Error bounds on the occupation of π₅ in 3-fluoropyrrole

3-Fluoropyrrole, C₄H₄FN, is the planar ring NH–CH–C(F)–CH–CH, numbered 1 to 5 in that order, with F6 on C3. The ring atoms lie on a circle in the yz plane, with z pointing from its centre to N1 and numbers increasing from +z towards +y, and outside bonds are radial. It has N1–C2 = 1.37, C2–C3 = 1.38, C3–C4 = 1.42, C4–C5 = 1.39, C5–N1 = 1.37, C3–F6 = 1.33, N–H = 1.01 and C–H = 1.09 Å. Ĥ is the Coulomb Hamiltonian of 8 π electrons (36 more are frozen) in 6 orbitals: π₁² π₂² π₃² π₄² of Hartree–Fock (RHF) in cc-pVDZ, and the 2 virtual π combinations closest to the STO-3G space. Its rounded integrals define a finite-basis problem, not the continuum one. Energies are in mEh, with totals counted from E(RHF) = −307.674 Eh. The Fock levels are π₁ −682 (83% on F6), π₂ −572 (49% on N1), π₃ −349 (40% on C4), π₄ −302 (40% on C2), π₅ 278 (34% on C5) and π₆ 359 (38% on C3). Percentages are uncertified weights of orbitals on atoms and, below, of vectors in excitations i → a of the RHF determinant (only the largest are listed).

ψ is the lowest of 105 ¹A′ states (in Cs), and A is the occupation of π₅, the number of electrons in that orbital. Operators are projected on these states. Atomic orbitals are the valence STO-3G functions, projected on the active orbitals and Löwdin-orthogonalized. Enclose ⟨A⟩ in ψ from the means E, a and standard deviations σ, Δ of Ĥ, A in trial states φ: the normalized Møller–Plesset wavefunctions through a given order. A sharp floor under the second level may be used. Bounds are rounded outwards. Widths are taken from the printed bounds; other table entries, intermediate steps and diagnostics use unrounded values.

As an exception, ratios quoted in the text come from the printed numbers. Bounds on sin θ are rounded up, and the worst-case cos θ down.

The one-electron matrix of A has the rounded eigenvalues 0 (×5), 1. Filling the unrounded ones from either end with 4 pairs gives A₋ = 0 ≤ A ≤ A₊ = 2. The determinant is an eigenstate of A, with Δ = 0, and its σ² = 200² is 18% π₃ π₄ → π₅ π₆, 17% π₄² → π₅² and 11% π₃² → π₆². The second ¹A′ level (44% π₃ → π₅), rounded down, is β = 266. A verified Cholesky factorization of Ĥ − β plus a rank-one term proves that only ψ lies below it (this step needs the whole matrix, and is not timed below).

Write ψ = φ cos θ + χ sin θ, with χ ⊥ φ. Any admixture of levels above β adds to the spread of φ's energy, so (Temple, Eckart) tan θ ≤ σ/(β − E), which for order 1 is 79.53/(266 + 39.0): at worst, sin θ = 0.2524 and cos θ = 0.9676. If B ⪰ 0 has mean b in φ, Cauchy–Schwarz gives ⟨B⟩ ≥ ⟨ψ|B|φ⟩²/b ≥ (b cos θ − Δ sin θ)²/b for a positive bracket (Weinhold). Here a = 0.025 and Δ = 0.2068. For B = A the bracket is 0.025×0.9676 − 0.2068×0.2524 = −0.028, which adds nothing to A₋. For B = 2 − A the bracket is 1.975×0.9676 − 0.2068×0.2524 = 1.859, so ⟨A⟩ ≤ 2 − 1.859²/1.975 ≈ 0.26.

The same steps for each trial state, with the milliseconds taken to find it, give:
φ | dimension | ms | E | σ | a | Δ | sin θ ≤ | lower | upper
RHF | 1 | <0.1 | 0.0 | 200 | 0.000 | 0 | 0.602 | A₋ | 0.73
order 1 | 45 | 0.1 | −39.0 | 79.5 | 0.025 | 0.207 | 0.253 | A₋ | 0.26
order 2 | 105 | 0.2 | −45.4 | 36.5 | 0.046 | 0.276 | 0.117 | A₋ | 0.14
order 3 | 105 | 0.2 | −46.7 | 17.5 | 0.057 | 0.305 | 0.0559 | 0.028 | 0.098
order 4 | 105 | 0.3 | −47.0 | 8.46 | 0.062 | 0.318 | 0.0271 | 0.046 | 0.082
order 6 | 105 | 0.4 | −47.1 | 1.94 | 0.0658 | 0.326 | 0.00621 | 0.0618 | 0.0700
order 8 | 105 | 0.4 | −47.1 | 0.413 | 0.0665 | 0.327 | 0.00133 | 0.0655 | 0.0674

The width at order 8 is 2.9% of 0.0666, the distance from RHF's 0 to the uncertified true 0.0666.

Diagonalization (uncertified) gives E₀ = −47.07 and ⟨A⟩ = 0.06658, and locates the slack. For some of the trial states, the table compares the bound on sin θ that an exact E₀ would allow with the true value, and then shows what the error χ is made of and how much it changes ⟨A⟩:
φ | E − E₀ | Eckart's √((E − E₀)/(β − E₀)) | true sin θ | χ | cosine of χ and (A − a)φ | linear term, sin 2θ ⟨χ, Aφ⟩ | ⟨A⟩ − a
order 1 | 8.1 | 0.17 | 0.10 | 91% doubles | 0.68 | 0.029 | 0.042
order 2 | 1.7 | 0.074 | 0.049 | 83% doubles | 0.66 | 0.018 | 0.020
order 3 | 0.38 | 0.035 | 0.023 | 76% doubles | 0.61 | 0.0087 | 0.0094
order 4 | 0.086 | 0.017 | 0.011 | 70% doubles | 0.56 | 0.0040 | 0.0041
order 6 | 0.0044 | 0.0038 | 0.0026 | 58% doubles | 0.43 | 0.00073 | 0.00073

At order 2, the bound on sin θ is 2.4 times the truth: it allows for an error only 313 above E₀, while the root-mean-square excitation is 750.

With order 8's sin θ ≤ 0.00133, other observables are bounded too:
observable | range | RHF | a | Δ | lower | upper
π population of C2, the number of electrons in its atomic orbital | [0, 2] | 1.1507 | 1.1474 | 0.604 | 1.1458 | 1.1491
dipole moment μ_z, Σqz over all charges q, about the centre of nuclear charge (in D) | [−21.9, 21.5] | 3.186 | 3.153 | 4.97 | 3.139 | 3.167